Error bounds on the valence population of Be in beryllium oxide

Beryllium oxide, BeO, has a bond of 1.33 Å, with z pointing from Be to O. Ĥ is the Coulomb Hamiltonian of 8 electrons (4 more are frozen) in 8 orbitals: 3σ² 4σ² 1π⁴ of Hartree–Fock (RHF) in cc-pVTZ, and the 4 virtual combinations closest to the ANO-RCC-MB space. Its rounded integrals define a finite-basis problem, not the continuum one. Energies are in mEh, with totals counted from E(RHF) = −89.443 Eh. The Fock levels are 3σ −1150 (80% on O), 4σ −459 (95% on O), 1π −386 (80% on O), 5σ −38 (98% on Be), 2π 210 (80% on Be) and 6σ 514 (77% on Be). Percentages are uncertified weights of orbitals on atoms and, below, of vectors in excitations i → a of the RHF determinant (only the largest are listed).

ψ is the lowest of 492 ¹A₁ states (in C₂v), and A is the valence population of Be, the number of electrons in its atomic orbitals. Operators are projected on these states. Atomic orbitals are the valence ANO-RCC-MB functions, projected on the active orbitals and Löwdin-orthogonalized. Enclose ⟨A⟩ in ψ from the means E, a and standard deviations σ, Δ of Ĥ, A in trial states φ: Ritz vectors in the Hartree–Fock determinant's Krylov spaces. A sharp floor under the second level may be used. Bounds are rounded outwards. Widths are taken from the printed bounds; other table entries, intermediate steps and diagnostics use unrounded values.

As an exception, ratios quoted in the text come from the printed numbers. Bounds on sin θ are rounded up, and the worst-case cos θ down.

The one-electron matrix of A has the rounded eigenvalues 0 (×4), 1 (×4). Filling the unrounded ones from either end with 4 pairs gives A₋ = 0 ≤ A ≤ A₊ = 8. Shell by shell, RHF gives 2×0.1983 (3σ) + 2×0.0465 (4σ) + 4×0.2019 (1π) ≈ 1.297. The determinant's Δ² = 4×0.401² (1π → 2π) + 2×0.391² (3σ → 6σ) + 2×0.150² (4σ → 6σ) + 2×0.125² (4σ → 5σ) + … ≈ 1.01², and its σ² = 325² is 44% 1π² → 2π², 25% 3σ 1π → 2π 6σ and 7.8% 4σ 1π → 2π 6σ. The second ¹A₁ level (81% 4σ → 5σ), rounded down, is β = 13. A verified Cholesky factorization of Ĥ − β plus a rank-one term proves that only ψ lies below it (this step needs the whole matrix, and is not timed below).

Write ψ = φ cos θ + χ sin θ, with χ ⊥ φ. Any admixture of levels above β adds to the spread of φ's energy, so (Temple, Eckart) tan θ ≤ σ/(β − E), which for Krylov 4 is 89.39/(13 + 78.8): at worst, sin θ = 0.6977 and cos θ = 0.7163. If B ⪰ 0 has mean b in φ, Cauchy–Schwarz gives ⟨B⟩ ≥ ⟨ψ|B|φ⟩²/b ≥ (b cos θ − Δ sin θ)²/b for a positive bracket (Weinhold). Here a = 1.399 and Δ = 0.7867. For B = A the bracket is 1.399×0.7163 − 0.7867×0.6977 = 0.453, so ⟨A⟩ ≥ 0.453²/1.399 ≈ 0.14. For B = 8 − A the bracket is 6.601×0.7163 − 0.7867×0.6977 = 4.179, so ⟨A⟩ ≤ 8 − 4.179²/6.601 ≈ 5.36.

The same steps for each trial state, with the milliseconds taken to find it, give:
φ | dimension | ms | E | σ | a | Δ | sin θ ≤ | lower | upper
RHF | 1 | <0.1 | 0.0 | 325 | 1.297 | 1.01 | 1.000 | A₋ | A₊
Krylov 2 | 2 | 1 | −60.4 | 188 | 1.337 | 0.842 | 0.932 | A₋ | 7.60
Krylov 4 | 4 | 2 | −78.8 | 89.4 | 1.399 | 0.787 | 0.698 | 0.14 | 5.36
Krylov 6 | 6 | 2 | −81.8 | 49.8 | 1.427 | 0.789 | 0.465 | 0.56 | 3.48
Krylov 8 | 8 | 2 | −82.9 | 31.6 | 1.446 | 0.791 | 0.313 | 0.87 | 2.55
Krylov 12 | 12 | 3 | −84.0 | 23.4 | 1.477 | 0.793 | 0.235 | 1.05 | 2.20
Krylov 16 | 16 | 4 | −84.7 | 12.0 | 1.471 | 0.793 | 0.122 | 1.26 | 1.76
Krylov 24 | 24 | 6 | −84.7 | 0.237 | 1.4692 | 0.791 | 0.00243 | 1.4653 | 1.4731

The RHF value, 1.297298, is first excluded by Krylov 24, and that proves that correlation in this space raises ⟨A⟩ by 0.1680 to 0.1759. The net charge on Be, 2 − ⟨A⟩, lies in [0.5269, 0.5347]. The width at Krylov 24 is 4.5% of 0.172, the distance from RHF's 1.297 to the uncertified true 1.469.

Diagonalization (uncertified) gives E₀ = −84.74 and ⟨A⟩ = 1.46915, and locates the slack. For some of the trial states, the table compares the bound on sin θ that an exact E₀ would allow with the true value, and then shows what the error χ is made of and how much it changes ⟨A⟩:
φ | E − E₀ | Eckart's √((E − E₀)/(β − E₀)) | true sin θ | χ | unsigned cosine of χ and (A − a)φ | linear term, sin 2θ ⟨χ, Aφ⟩ | ⟨A⟩ − a
Krylov 4 | 5.9 | 0.25 | 0.17 | 79% singles | 0.23 | 0.061 | 0.070
Krylov 6 | 2.9 | 0.18 | 0.15 | 84% singles | 0.15 | 0.035 | 0.043
Krylov 8 | 1.9 | 0.14 | 0.13 | 85% singles | 0.092 | 0.018 | 0.024
Krylov 12 | 0.70 | 0.085 | 0.071 | 85% singles | 0.086 | −0.0097 | −0.0082
Krylov 16 | 0.051 | 0.023 | 0.0086 | 53% singles | 0.14 | −0.0019 | −0.0019

At Krylov 6, the bound on sin θ is 3.1 times the truth: it allows for an error only 97.7 above E₀, while the root-mean-square excitation is 339.

With Krylov 24's sin θ ≤ 0.00243, other observables are bounded too:
observable | range | RHF | a | Δ | lower | upper
kinetic energy, ½Σp² over the 8 active electrons (in Eh) | [4.2, 23.8] | 17.431 | 17.210 | 2.67 | 17.196 | 17.223
dipole moment μ_z, Σqz over all charges q, about the centre of nuclear charge (in D) | [−13.6, 41.7] | −7.266 | −5.740 | 4.48 | −5.762 | −5.717

Varying Be–O, with new orbitals, Krylov 24 gives:
Be–O | β − E | σ | sin θ ≤ | range | a | Δ | lower | upper
1.20 Å | 101 | 0.121 | 0.00120 | [0, 8] | 1.4498 | 0.815 | 1.4478 | 1.4518
1.33 Å | 98 | 0.237 | 0.00243 | [0, 8] | 1.4692 | 0.791 | 1.4653 | 1.4731
1.60 Å | 92 | 0.929 | 0.0102 | [0, 8] | 1.519 | 0.728 | 1.503 | 1.535
1.80 Å | 94 | 2.58 | 0.0275 | [0, 8] | 1.573 | 0.676 | 1.535 | 1.616
2.10 Å | 89 | 4.41 | 0.0497 | [0, 8] | 1.67 | 0.601 | 1.60 | 1.75

So ⟨A⟩ rises at each step up to 1.60 Å.